Weighted cluster bounds for the depleted Kondo model on the square lattice at n = 2/3

Spin-½ electrons move on an infinite two-dimensional lattice with sites A and B in each cell. Each site i of kind A also has a localized spin ½, labelled i′. Each cell's bonds, with the far end's cell offset in brackets, are A–B, B–A(1,0), B–A(0,1), B–A(1,1). Each site has four bonds.

  H = −Σ_bonds t T_ij + Σ_sites J_K S_i·S_i′,

with T_ij = Σ_σ (c†_iσ c_jσ + h.c.), n_i = n_i↑ + n_i↓ and S_i the spin at i. Here t = 1; J_K = 4 on A; J_K = 0 on B. There are n = 2/3 electrons per site, or 4/3 per cell, and e is the ground-state energy per site. How well do clusters of 2 to 6 sites, and stars, bound e from below?

Bounds are rounded outwards (lower ones down, upper ones up), and levels are rounded down unless marked “about”. Unless stated otherwise, gaps and percentages come from the printed numbers.

Single bonds. Sharing each site's terms equally among its bonds writes H as a sum of two-site operators h.
  4 per cell (1 = A, 2 = B): h = −T_12 + S_1·S_1′. With N = 0 to 4 electrons the lowest levels are 0, −0.375 − 0.125√73 ≥ −1.4431, −2.0610, −0.375 − 0.125√73 ≥ −1.4431 and 0.
A bond holds N = 4/3 on average, and the cheapest mixture has N = 1 and 2, with weights 2/3 and 1/3, so e ≥ 2 × [2/3 × (−1.4431) + 1/3 × (−2.061)] ≥ −3.2982.

Stars. Give each site its own terms, with μ = −1, and half of each of its bonds. Its neighbours then enter through a single orbital 2, with hopping ½√(Σt²).
  A: Σt² = 4 × 1², so h = −T_12 + 4 S_1·S_1′ + n_1, with lowest levels 0, −1 − √2 ≥ −2.4143, −2.4104, −√5 ≥ −2.2361 and 2 for N = 0 to 4.
  B: Σt² = 4 × 1², so h = −T_12 + n_1, with lowest levels 0, 0.5 − 0.5√5 ≥ −0.6181, 1 − √5 ≥ −1.2361, 1.5 − 0.5√5 ≥ 0.3819 and 2 for N = 0 to 4.
So e ≥ [−2.4143 − 1.2361 − 1 × 4/3]/2 ≥ −2.4919.

Upper bounds come from trial states. Uncorrelated sites, filled at random so as to minimize just the on-site terms, have energy −1.5. A Fermi sea among frozen local spins (hardly any net spin) gives e ≤ −1.6012. Separate strips holding 3/4 of the bonds, in matrix-product states of bond dimension 120, give e ≤ −1.9867. A gap is the distance from a lower bound to −1.9867, relative to the energy −1.5 + 1.9867 = 0.4867 gained over the uncorrelated sites.

Anderson's clusters. Averaging a ground state over the lattice's symmetries keeps its energy and gives equivalent terms equal means. So if a cluster operator h has the same total coefficient, for each type of term, as one cell of H − μ Σ n_i, then 2e − (4/3)μ = ⟨h⟩, which is at least the lowest level λ of h over all sectors of particle number and Sᶻ. Each bound has its own best μ, and a cluster's means refer to a mixture of the lowest states of h with the right density. The table gives the lower bound on e when each total is shared equally, and when the shares are optimized. Sites are named by position, so B10 is site B of cell (1,0).
row | sites | shape | bonds | largest sector | equal weights | optimized | gap | seconds
(a) | A00 B00 A01 | path | 2 | 28 | −3.0533 | −3.0533 | 219% | <0.1
(b) | B00 A01 B01 A11 | 4-ring | 4 | 104 | −2.5915 | −2.5915 | 124% | <0.1
(c) | A00 B00 A01 A10 | star | 3 | 173 | −2.8313 | −2.8313 | 174% | <0.1
(d) | A00 B00 A01 B01 A11 | 4-ring, one dangling site | 5 | 650 | −2.6278 | −2.5440 | 115% | 0.5
(e) | A00 B00 A01 A10 A11 | star | 4 | 1126 | −2.6713 | −2.6713 | 141% | 0.4
(f) | B00 A01 B01 A10 B10 A11 | two 4-rings | 7 | 2136 | −2.4900 | −2.4127 | 88% | 2
(g) | A00 B00 A01 B01 A10 A11 | 4-ring, two dangling sites | 6 | 4272 | −2.6155 | −2.4995 | 105% | 3
With equal weights (d), (e) and (g) each lose to some smaller cluster.

Number the sites as listed, from 1. Row (d) has bonds 12 23 25 34 45. Its optimized weights, at μ = −1.19, round to
  h = −0.42 T_12 − 2.12(T_23 + T_25)/2 − 1.46(T_34 + T_45)/2 + 0.17 S_1·S_1′ + 3.83(S_3·S_3′ + S_5·S_5′)/2 + 0.13 n_1 + 1.06(n_3 + n_5)/2 + n_2 + 0.19 n_4.
With 0, 1, 2, … electrons the lowest levels are about 0.00, −1.97, −3.34, −3.503, −3.500, −3.39, −3.03, −2.23, −0.95, 1.59, 4.76. The proved minimum gives e ≥ [−3.5030 − 1.19 × 4/3]/2 ≥ −2.5449. A separate certificate, not shown, has less rounded coefficients, and its own minimum over all particle numbers gives −2.5440.

Row (f) has bonds 12 14 16 23 36 45 56. In its certificate, at μ = −0.99, h is the sum over rows of the coefficient times the average of the operators.
operators | equal share | mean at equal shares (uncertified) | optimized coefficient, rounded
T_ij, total −4:
  T_12, T_14 | 2/7 | 0.73 | −0.72
  T_16 | 1/7 | 0.75 | −1.16
  T_23, T_45 | 2/7 | 0.76 | −0.37
  T_36, T_56 | 2/7 | 0.86 | −1.75
S_i·S_i′ on A, total 4:
  S_2·S_2′, S_4·S_4′ | 2/3 | −0.52 | 0.65
  S_6·S_6′ | 1/3 | −0.35 | 3.35
n_i on A, total 0.99:
  n_2, n_4 | 2/3 | 0.90 | 0.33
  n_6 | 1/3 | 0.94 | 0.66
n_i on B, total 0.99:
  n_1 | 1/3 | 0.48 | 0.67
  n_3, n_5 | 2/3 | 0.39 | 0.32
The levels are about 0.00, −2.78, −3.24, −3.470, −3.505, −3.42, −3.24, −2.95, −2.65, −2.19, −1.31, −0.03, 3.96. The proved minimum gives e ≥ [−3.5054 − 0.99 × 4/3]/2 = −2.4127. Equal weights let ⟨S_6·S_6′⟩ exceed ⟨S_2·S_2′⟩ by 0.17, and the optimum brings both to about −0.46.

Reweighting (f) gains 0.0773, or 15% of its gap at equal weights. By the unrounded bounds of separate runs, reweighting only S_i·S_i′ gives 15% of that gain, only T_ij gives 4% and only n_i gives 3%. Reweighting all but S_i·S_i′ gives 33%, all but T_ij gives 24% and all but n_i gives 70%.

The gap 0.4260 of (f) splits among the terms of H by the difference of their uncertified means:
term | coefficient per site | mean in the bound | in the best trial state | part of the gap
T_ij | −2 | 0.7512 | 0.4375 | 0.6274
S_i·S_i′ on A | 2 | −0.4551 | −0.5559 | −0.2016
These approximate parts add up to 0.4258.

Result: −2.4127 ≤ e ≤ −1.9867, a gap of 88%. The lower bound comes from row (f), as worked above. The best mean-field energy found, −1.6012, is too high by 0.3855 to 0.8115.